The first gap of a non-separable two-dimensional optical lattice, without searching the zone

An atom in the infinite continuum has H = −(∂x² + 0.75∂y²) + V, of period 2π in each coordinate, with

V = −0.8 C₁ − 1.5 C₂ + 0.4 C₃ − 0.4 C₄ + 0.6 C₅
C₁ = cos x
C₂ = cos y
C₃ = cos 2x
C₄ = cos x cos y
C₅ = cos x cos 2y

All quantities are dimensionless, and Eₙ(k) is the nth Bloch level. Bound Δ = min E₂(k) − max E₁(k).

Bounds are rounded outwards (lower ones down, upper ones up). Percentages and bounds on Δ come from the printed numbers.

First compare with separable potentials. For factors in [−1, 1], a product falls short of 1 by at most the sum of their shortfalls, and is at most the mean of their squares. Both bounds are exact at the origin:

−1 + cos x + cos y ≤ C₄ ≤ 1/2 + (1/4) cos 2x + (1/4) cos 2y
−1 + cos x + cos 2y ≤ C₅ ≤ 1/2 + (1/4) cos 2x + (1/4) cos 4y
V ≥ V₋ = −0.8 − 0.2 cos x + 0.3 cos 2x − 1.5 cos y + 0.5 cos 2y
V ≤ V₊ = 0.7 − 1.2 cos x + 0.55 cos 2x − 1.9 cos y + 0.15 cos 4y

Their bands are sums of one-dimensional bands, whose edges are periodic or antiperiodic levels. Leaving out the constants:

axis | V₋: band 1 starts above | V₋: band 2 starts above | V₊: band 1 ends below
x | −0.028 | 0.314 | −0.396
y | −0.678 | 0.231 | −1.102

So E₁ ≤ 0.7 − 0.396 − 1.102 = −0.798 and, exciting along x, E₂ ≥ −0.8 + 0.314 − 0.678 = −1.164. These bounds overlap, so they don't decide whether there is a gap.

Next put walls at x, y = ±π. Every Bloch state is allowed by free (Neumann) walls, and every state within hard (Dirichlet) walls obeys any Bloch condition. So at all k, E₂ is at least the second free level N₂, and E₁ at most the first hard level D₁. The box's states separate by parity. Term by term V ≥ −(0.8×1 + 1.5×1 + 0.4×1 + 0.4×1 + 0.6×1) = −3.7, and subdividing the cell proves V ≥ v = −2.02.

The factor cosⁿ(x/2) vanishes on the walls, and has ⟨−∂x²⟩ = n²/(8n − 4) and ⟨cos hx⟩ = n!²/[(n − h)!(n + h)!]. The product with n = 2 and 3 has kinetic energy 1/3 + 27/80, and ⟨C₁⟩ = 2/3, ⟨C₂⟩ = 3/4, ⟨C₃⟩ = 1/6, ⟨C₄⟩ = 1/2 and ⟨C₅⟩ = 1/5. So D₁ ≤ −1.000.

N₂ is the least of the second all-even free level and the other parities' lowest ones. To see how one is bounded, take the lowest that is odd only in x.

function | kinetic energy t | mean square
f₁ = sin(x/2) | 0.25 | 1/2
f₂ = sin(x/2) cos y | 1 | 1/4
f₃ = sin(3x/2) | 2.25 | 1/2
f₄ = sin(3x/2) cos y | 3 | 1/4
f₅ = sin(x/2) cos 2y | 3.25 | 1/4
f₆ = sin(3x/2) cos 2y | 5.25 | 1/4
f₇ = sin(5x/2) | 6.25 | 1/2
f₈ = sin(5x/2) cos y | 7 | 1/4
f₉ = sin(x/2) cos 3y | 7 | 1/4
f₁₀ = sin(3x/2) cos 3y | 9 | 1/4

C₁f₁ = −(1/2) f₁ + (1/2) f₃
C₂f₁ = f₂
C₃f₁ = −(1/2) f₃ + (1/2) f₇
C₄f₁ = −(1/2) f₂ + (1/2) f₄
C₅f₁ = −(1/2) f₅ + (1/2) f₆
Vf₁ = 0.4 f₁ − 1.3 f₂ − 0.6 f₃ − 0.2 f₄ − 0.3 f₅ + 0.3 f₆ + 0.2 f₇
C₁f₂ = −(1/2) f₂ + (1/2) f₄
C₂f₂ = (1/2) f₁ + (1/2) f₅
C₃f₂ = −(1/2) f₄ + (1/2) f₈
C₄f₂ = −(1/4) f₁ + (1/4) f₃ − (1/4) f₅ + (1/4) f₆
C₅f₂ = −(1/4) f₂ + (1/4) f₄ − (1/4) f₉ + (1/4) f₁₀
Vf₂ = −0.65 f₁ + 0.25 f₂ − 0.1 f₃ − 0.45 f₄ − 0.65 f₅ − 0.1 f₆ + 0.2 f₈ − 0.15 f₉ + 0.15 f₁₀

Orthogonal to f₁ and f₂, H ≥ t + v ≥ 2.25 − 2.02 = 0.23. So E = −0.66 is a lower bound if the Schur complement of H − E on f₁ and f₂ is nonnegative. Each other function lowers that by at most the product of its couplings over t + v − E, which leaves 1/2 × [[a, b], [b, c]], with
a = 1.31 − 0.36/0.89 − 0.02/1.64 − 0.045/1.89 − 0.045/3.89 − 0.04/4.89 ≥ 0.849
c = 0.955 − 0.01/0.89 − 0.10125/1.64 − 0.21125/1.89 − 0.005/3.89 − 0.03125/5.64 − 0.01125/7.64 ≥ 0.761
|b| = |−0.65 − 0.06/0.89 − 0.045/1.64 − 0.0975/1.89 + 0.015/3.89| ≤ 0.793
As a > 0 and ac ≥ b², this level is at least −0.66. That is above the −1.164 from V₋.

In large bases of sines and cosines, Ritz's method and a Schur complement, with V ≥ −2.02 on the omitted functions, give:

walls | first function | its energy | lowest level | second level
free | 1 | 0 | [−1.092, −1.091] | [0.549, 0.550]
free | sin(y/2) | 0.9375 | [0.035, 0.036] | –
free | sin(x/2) | 0.65 | [−0.34360, −0.34359] | –
free | sin(x/2) sin(y/2) | 1.4875 | [0.904, 0.905] | –
hard | cos(x/2) cos(y/2) | −0.8125 | [−1.04055, −1.04054] | –

So N₂ ≥ −0.34360, from the sin(x/2) level, D₁ ≤ −1.04054, and Δ ≥ 0.69694. Conversely, E₂ ≤ −0.34359 at k = (1/2, 0) and E₁ ≥ −1.04055 at (1/2, 1/2), so Δ ≤ 0.69696. Reflected in the walls, a box's states are Bloch states, and here the walls lose nothing within the precision. Smaller bases, with at least one function for each level, fall short of that upper bound on Δ as follows.

kinetic energy up to | free functions | N₂ ≥ | D₁ ≤ | Δ ≥ | relative shortfall | time
1 | 7 | −1.02 | −0.81 | −0.21 | 130% | 37 ms
2.5 | 13 | −0.58 | −1.03 | 0.45 | 35% | 0.1 s
5 | 24 | −0.3471 | −1.0353 | 0.6882 | 1.3% | 72 ms
10 | 44 | −0.34368 | −1.04022 | 0.69654 | 0.060% | 38 ms
20 | 82 | −0.34360 | −1.04054 | 0.69694 | 0.0029% | 54 ms

Moving one pair of walls to 0 and 2π gives N₂ ≥ −1.045 and D₁ ≤ −0.339 for x; N₂ ≥ −1.088 and D₁ ≤ 0.069 for y. Each of these fails to separate the bands.